Pairing of 14 active spin-½ fermions in an evenly spaced ladder of 6-fold levels: quasi-spin bounds

The model keeps five levels at ε = 0, 1, 2, 3, 4 (in model units), with room for 3, 3, 3, 3, 3 time-reversed pairs. Of the 14 spin-½ fermions, two in level 4 stay unpaired (seniority 2), and their fixed energy 6 is left out. With p_j pairs in level j, and S₊ = Σ S_j₊ creating a pair in any state,
H = 2 p₂ + 4 p₃ + 6 p₄ + 8 p₅ − G S₊S₋, G = 0.3.
Bound the lowest energy E in this sector.

Bounds are rounded outwards (lower ones down, upper ones up), and the terms that go into them to the safe side. Gaps come from the printed numbers, unless stated otherwise.

Blocking leaves Ω = 3, 3, 3, 1, 3 places for 6 pairs. The levels are quasi-spins 3/2, 3/2, 3/2, 1/2, 3/2, with S_j₊S_j₋ = p_j(Ω_j − p_j + 1). The Fermi sea p = (3, 3, 0, 0, 0) gives E ≤ 6 − 0.3·(3·1 + 3·1) = 4.2. The total quasi-spin is ≤ 13/2, so its Casimir gives S₊S₋ ≤ 6·8 = 48 and E ≥ 6 − 0.3·48 = −8.4. The state φ that attains 48 fills each level to 6/13, and has energy (6/13)·48 − 14.4 ≤ 7.76.

Pair vibrations (RPA). Close the lowest two levels, with six pairs and energy 6. Let b = S_j₋/√Ω_j above and S_j₊/√Ω_j below. Then b†b is at most the number of excitations and [b, b†] ≤ 1, so Bogoliubov's sum of squares for true bosons, if stable, still bounds H from below. Give the bosons the coupling 0.12, and bound the other 0.18 of G by the Casimir. The modes solve
3/z + 3/(z − 2) + 3/(4 − z) + 1/(6 − z) + 3/(8 − z) = 1/0.12.
At z = 2.761 the left side is at most 1.0866 + 3.9422 + 2.4214 + 0.3088 + 0.5727 < 1/0.12, so this chemical potential is stable, and the roots below that are ≤ 0.343 and 2.761. Their shifts from the closed levels give the zero-point energy, so E ≥ 6 − (0.343 − 0) − (2.761 − 2) − 0.18·48 ≥ −3.75.

Cauchy–Schwarz. With weights w = 0.27, 0.29, 0.25, 0.06, 0.13 of sum 1, S₊S₋ ≤ Σ S_j₊S_j₋/w_j, so H ≥ Σ f_j(p_j) with convex f_j:
f₁ = −(0.3/0.27) p(4 − p), increments −3.33, −1.11, 1.11
f₂ = 2 p − (0.3/0.29) p(4 − p), increments −1.10, 0.97, 3.03
f₃ = 4 p − (0.3/0.25) p(4 − p), increments 0.40, 2.80, 5.20
f₄ = 6 p − (0.3/0.06) p(2 − p), increments 1.00
f₅ = 8 p − (0.3/0.13) p(4 − p), increments 1.08, 5.69, 10.31
The 6 smallest increments end at 1.00 (next: 1.08) and give p = (2, 2, 1, 1, 0), so E ≥ −4.445 − 0.138 + 0.4 + 1 + 0 ≥ −3.19.

Two-level pieces. Write H as a sum of four pieces, each with one step of the spectrum and a share of G, so that E is at least the sum of their minima. With q pairs above level k, a piece is tridiagonal in q, for two quasi-spins that Perron–Frobenius makes maximal.
k | piece | quasi-spins | q | lowest ≥
1 | 2 q − 0.057 S₊S₋ | 3/2, 5 | 3 to 6 | 4.306
2 | 2 q − 0.138 S₊S₋ | 3, 7/2 | 0 to 6 | −2.140
3 | 2 q − 0.075 S₊S₋ | 9/2, 2 | 0 to 4 | −2.116
4 | 2 q − 0.03 S₊S₋ | 5, 3/2 | 0 to 3 | −0.943
Piece 1 has diagonal (4.461, 6.176, 8.119, 10.29) and off-diagonal −0.057·(√84, √120, √90). Shifted by −4.306, its pivots are 0.155, 0.109, 0.244, 4.8 > 0.
Piece 3 has diagonal (−1.8, −0.175, 1.75, 3.975, 6.5) and off-diagonal −0.075·(√96, √150, 12, √84). Shifted by 2.116, its pivots are 0.316, 0.232, 0.231, 2.59, 8.4 > 0.
Piece 4 has diagonal (−0.9, 1.01, 3.04, 5.19) and off-diagonal −0.03·(√90, √120, √84). Shifted by 0.943, its pivots are 0.0430, 0.0693, 2.42, 6.1 > 0.
Summing all four, E ≥ −0.90.

Barta. No off-diagonal element of H is positive, so E is at least the least local energy Hψ/ψ of any ψ > 0. With the amplitude Π x_j^p_j on each placement of the 6 pairs, Hψ/ψ = Σ 2ε_j p_j − G[6 + (Σ p_j/x_j)(Σ (Ω_j − p_j) x_j)]. For x = 1, 0.77, 0.395, 0.299, 0.232, the five lowest of the 84 fillings p and the highest are
(0, 0, 3, 0, 3): 36 − 0.3·(6 + 20.526·5.609) ≥ −0.34
(0, 0, 2, 1, 3): 38 − 0.3·(6 + 21.339·5.705) ≥ −0.33
(0, 0, 3, 1, 2): 34 − 0.3·(6 + 19.561·5.542) ≥ −0.33
(3, 3, 0, 0, 0): 6 − 0.3·(6 + 6.897·2.18) ≥ −0.32
(3, 0, 3, 0, 0): 12 − 0.3·(6 + 10.595·3.305) ≥ −0.31
(0, 3, 0, 0, 3): 30 − 0.3·(6 + 16.828·4.484) ≥ 5.56
So E ≥ −0.34.

The projected BCS state (S₁₊ + 0.61 S₂₊ + 0.31 S₃₊ + 0.19 S₄₊ + 0.13 S₅₊)⁶|blocked⟩/6! has a squared norm of about 0.429, the t⁶ coefficient of (1 + t)³ (1 + 0.3721 t)³ (1 + 0.0961 t)³ (1 + 0.0361 t) (1 + 0.0169 t)³. It has ⟨p⟩ ≈ 2.60, 2.08, 0.970, 0.142, 0.209 and, from unrounded values, Σ 2ε_j⟨p_j⟩ ≤ 10.5581 and ⟨S₊S₋⟩ ≥ 31.3408, so E ≤ 10.5581 − 0.3·31.3408 ≤ 1.156. Barta's least and greatest local energies Hψ/ψ for a converged ψ > 0 (84 components, 20 ms) give 1.128 ≤ E ≤ 1.129, with ⟨p⟩ ≈ 2.61, 2.09, 0.958, 0.135, 0.208. That upper bound is a gain of 3.071 on the sea, of which this projected state misses 0.88%.

The column G = 0.3 gives the gap from each lower bound above to 1.129, as a share of that gain. The other two use their own gains, and retuned, unrounded bounds.
method | G = 0.075 | G = 0.3 | G = 1.2 | time
Casimir | 3933% | 310% | 39% | <1 ms
bosons | 11% | 159% | 26% | 0.1 s
Cauchy–Schwarz | 733% | 141% | 64% | 40 ms
two-level pieces | 168% | 66% | 2.7% | 60 ms
Barta | 296% | 48% | 2.4% | 30 ms